A particle in a wavy disc with the harmonics 2 and 3

A hard wall follows (0.6ρ cos t, ρ sin t), with ρ = 1 + 0.1 cos 2t + 0.1 cos 3t. Bound the lowest eigenvalue λ of the continuum −∇² inside.

Bounds, including those on the sums u and v, are rounded outwards (lower ones down, upper ones up). Percentages come from the printed bounds.

The area is 0.606π, so Faber–Krahn gives λ ≥ 9.543. In polar coordinates, these two sums solve −∇²ψ = k²ψ exactly, for k = 3.14 and 3.27:

u = J₀(3.14r) + 0.14 J₁(3.14r) cos θ − 0.47 J₂(3.14r) cos 2θ + 0.43 J₃(3.14r) cos 3θ
v = J₀(3.27r) + 0.09 J₁(3.27r) cos θ − 0.4 J₂(3.27r) cos 2θ + 0.49 J₃(3.27r) cos 3θ

Along the part of the wall that symmetry doesn't repeat, with each term rounded to four decimals and left out if that gives zero:

t | r, θ | u on the wall | v on the wall
0° | 0.720, 0.0° | 0.0768 + 0.0765 − 0.1912 + 0.0744 = 0.0365 | 0.0264 + 0.0477 − 0.1694 + 0.0930 = −0.0023
15° | 0.735, 24.1° | 0.0520 + 0.0689 − 0.1302 + 0.0238 = 0.0145 | 0.0014 + 0.0427 − 0.1152 + 0.0297 = −0.0414
30° | 0.757, 43.9° | 0.0143 + 0.0530 − 0.0077 − 0.0555 = 0.0041 | −0.0363 + 0.0326 − 0.0068 − 0.0691 = −0.0796
45° | 0.766, 59.0° | −0.0007 + 0.0374 + 0.0955 − 0.0856 = 0.0466 | −0.0513 + 0.0230 + 0.0841 − 0.1065 = −0.0507
60° | 0.779, 70.9° | −0.0213 + 0.0234 + 0.1618 − 0.0748 = 0.0891 | −0.0717 + 0.0143 + 0.1422 − 0.0930 = −0.0082
75° | 0.824, 80.9° | −0.0915 + 0.0105 + 0.2042 − 0.0461 = 0.0771 | −0.1406 + 0.0063 + 0.1782 − 0.0571 = −0.0132
90° | 0.900, 90.0° | −0.1956 + 0.2253 = 0.0297 | −0.2401 + 0.1939 = −0.0462
105° | 0.963, 99.1° | −0.2678 − 0.0073 + 0.2171 + 0.0620 = 0.0040 | −0.3061 − 0.0040 + 0.1843 + 0.0754 = −0.0504
120° | 0.962, 109.1° | −0.2673 − 0.0152 + 0.1796 + 0.1132 = 0.0103 | −0.3057 − 0.0083 + 0.1525 + 0.1379 = −0.0236
135° | 0.883, 121.0° | −0.1736 − 0.0302 + 0.1052 + 0.1149 = 0.0163 | −0.2195 − 0.0176 + 0.0909 + 0.1413 = −0.0049
150° | 0.757, 136.1° | 0.0143 − 0.0530 − 0.0077 + 0.0555 = 0.0091 | −0.0363 − 0.0326 − 0.0068 + 0.0691 = −0.0066
165° | 0.645, 155.9° | 0.2097 − 0.0735 − 0.1124 − 0.0175 = 0.0063 | 0.1618 − 0.0466 − 0.1005 − 0.0220 = −0.0073
180° | 0.600, 180.0° | 0.2911 − 0.0814 − 0.1533 − 0.0477 = 0.0087 | 0.2458 − 0.0521 − 0.1377 − 0.0602 = −0.0042

A fine grid with a bound on the second derivative proves u ≥ 0.0012 and v ≤ −0.0022 on the whole wall. As v(0) = 1, a nodal domain of v lies inside, so λ ≤ 3.27² = 10.6929. If u were negative somewhere inside, that nodal domain would have the level 3.14², and so by Faber–Krahn an area of at least 0.5865π. For r ≤ 0.15, |Jₘ(x)| ≤ (x/2)ᵐ/m! gives u ≥ J₀(0.471) − 0.047 > 0. The remaining area 0.5835π is too small. So u is positive, and by Barta λ ≥ 3.14² = 9.8596. Linear programs for the coefficients, which must leave a margin for the gaps in the grid, give:

highest order | lower | upper | gap/upper | time
0 | 6.1 | 16.1 | 62% | 0.2 s
1 | 6.6 | 13.2 | 50% | 0.3 s
2 | 8.7 | 11.6 | 25% | 0.2 s
4 | 9.91 | 10.59 | 6.4% | 0.3 s
7 | 10.15 | 10.38 | 2.2% | 0.5 s
11 | 10.240 | 10.296 | 0.54% | 0.7 s
17 | 10.260 | 10.276 | 0.16% | 1.1 s

The best lower bound, 10.260, beats Faber–Krahn by 7.5%.